How low can the lattice energy of rigid-ion LaWP₃ be, over all crystal structures?

Ions are modelled as classical hard spheres with central point charges: La³⁺ of radius 1.15 Å, W⁶⁺ of radius 0.6 Å and P³⁻ of radius 2.1 Å. Two ions that don't overlap have the energy Z_i Z_j/r, with r in Å, so the unit is e²/(4πε₀ Å), about 14.4 eV. The radii only define a model, which needn't reproduce a real compound. Bound E₀, the infimum of the Ewald energy per formula unit over all periodic arrangements with the composition LaWP₃, at any density and with any cell.

Bounds are rounded outwards (lower ones down, upper ones up), and the separate crystals' energies up. Gaps come from the printed bounds, as does the final percentage saved, which is rounded up.

Onsager spreads each charge over its ion's surface. By Newton's theorem no pair energy changes, and the total with the self-energies Z²/(2R) is a nonnegative field energy. So E₀ ≥ −(9/1.15 + 36/0.6 + 27/2.1)/2 ≈ −(7.8261 + 60 + 12.8571)/2 ≥ −40.4. Shells of like sign may overlap, since that only lowers their repulsion. So the cations' shells can grow by δ if the anions' shrink by δ. The best δ solves 9/(1.15 + δ)² + 36/(0.6 + δ)² = 27/(2.1 − δ)², and δ = 0.89 gives E₀ ≥ −(9/2.04 + 36/1.49 + 27/1.21)/2 ≈ −(4.4118 + 24.1611 + 22.314)/2 ≥ −25.45.

The contact distances are La–La 2.3, La–W 1.75, La–P 3.25, W–W 1.2, W–P 2.7, P–P 4.2, and the radius ratios are 0.55 and 0.29. Each structure type (or its antitype) below has its free parameters tuned within a range and is shrunk until ions touch. Only the nearest shells are listed.
type | P around La | P around W | touching, to 0.5% | volume (Å³) | E, at most
ilmenite (c/a = 3.11) | 6 at 3.26, 3 at 5.26 | 3 at 2.70, 3 at 3.38 | La–P, W–P, P–P | 184 | −19.29
tilted perovskite (c/a = 2.57) | 3 at 3.25, 6 at 4.20 | 6 at 2.97, 6 at 5.90 | La–P, P–P | 190 | −19.16
cubic perovskite | 12 at 4.20, 24 at 7.27 | 6 at 2.97, 24 at 6.64 | P–P | 210 | −18.75
BaNiO₃ (c/a = 0.8) | 12 at 4.29–4.32, 15 at 7.39–7.41 | 6 at 2.97, 6 at 5.69 | P–P | 222 | −17.39
The first is R-3 (hexagonal axes) with a = 7.436 and c/a = 3.106, W at (0, 0, 0.359), La at (0, 0, 0.163), P at (0.32, −0.013, 0.257). Separate crystals, LaP (rock salt type, −4.839) + WP₂ (ideal cristobalite type, −14.844), give −19.68, which is lower.
The ilmenite type lies 6.16 above the better smearing bound. No shells overlap in it, so all of that is field energy.

More generally, replace each pair energy by a smooth h_ij(r) that is no larger beyond contact. If the matrix of Fourier transforms ĥ_ij(k) is positive semidefinite, the sum of h over all pairs and self-pairs is a sum of squares over k, so E₀ ≥ −[h_LaLa(0) + h_WW(0) + 3h_PP(0)]/2. A semidefinite program takes h_ij as a Gaussian-smoothed pair energy plus a polynomial in r² times a Gaussian, and interval arithmetic verifies it. Its dual is the relaxed optimum, a set of neighbour shells (uncertified, and counted only above 0.02 neighbours) that no crystal need have. Gaps are relative to the best lattice energy found.
method | P touching La | P touching W | h_LaLa(0), h_WW(0), h_PP(0) | lower bound | gap | seconds (per Gaussian width)
ionic radii | – | – | 7.826, 60.000, 4.286 | −40.4 | 105% | –
shifted radii | – | – | 4.412, 24.161, 7.438 | −25.45 | 29% | –
degree 3 | 3.39 | 7.28 | 3.411, 17.119, 7.603 | −21.67 | 10% | 2.1
degree 7 | 3.08 | 6.5 | 3.432, 17.345, 7.107 | −21.05 | 7.0% | 3.7
degree 15 | 3.04 | 6.41 | 3.418, 17.284, 7.097 | −21.00 | 6.7% | 7.1
degree 23 | 3.04 | 6.41 | 3.417, 17.284, 7.096 | −21.00 | 6.7% | 11
So −21.00 ≤ E₀ ≤ −19.68.

nearest shells | relaxed optimum | ilmenite type
La around La | 7.32 at 5.79, 1.19 at 7.01 | 3 at 4.30, 6 at 7.44
W around La | 1.94 at 5.27, 3.64 at 8.43 | 1 at 4.53, 3 at 5.34
P around La | 3.04 at 3.25, 7.92 at 5.93 | 6 at 3.26, 3 at 5.26
W around W | 9.87 at 4.75, 3.44 at 5.75 | 3 at 4.45, 1 at 6.51
P around W | 6.41 at 2.70, 22.1 at 5.37 | 3 at 2.70, 3 at 3.38
P around P | 12.6 at 4.20, 11.3 at 6.38 | 5 at 4.20–4.21, 2 at 4.37
Without the hard cores between like charges, the bound falls to −22.75, and the optimum has P–P pairs at 3.20.

So forming LaWP₃ from the separate crystals above can save at most 6.8% of their lattice energy.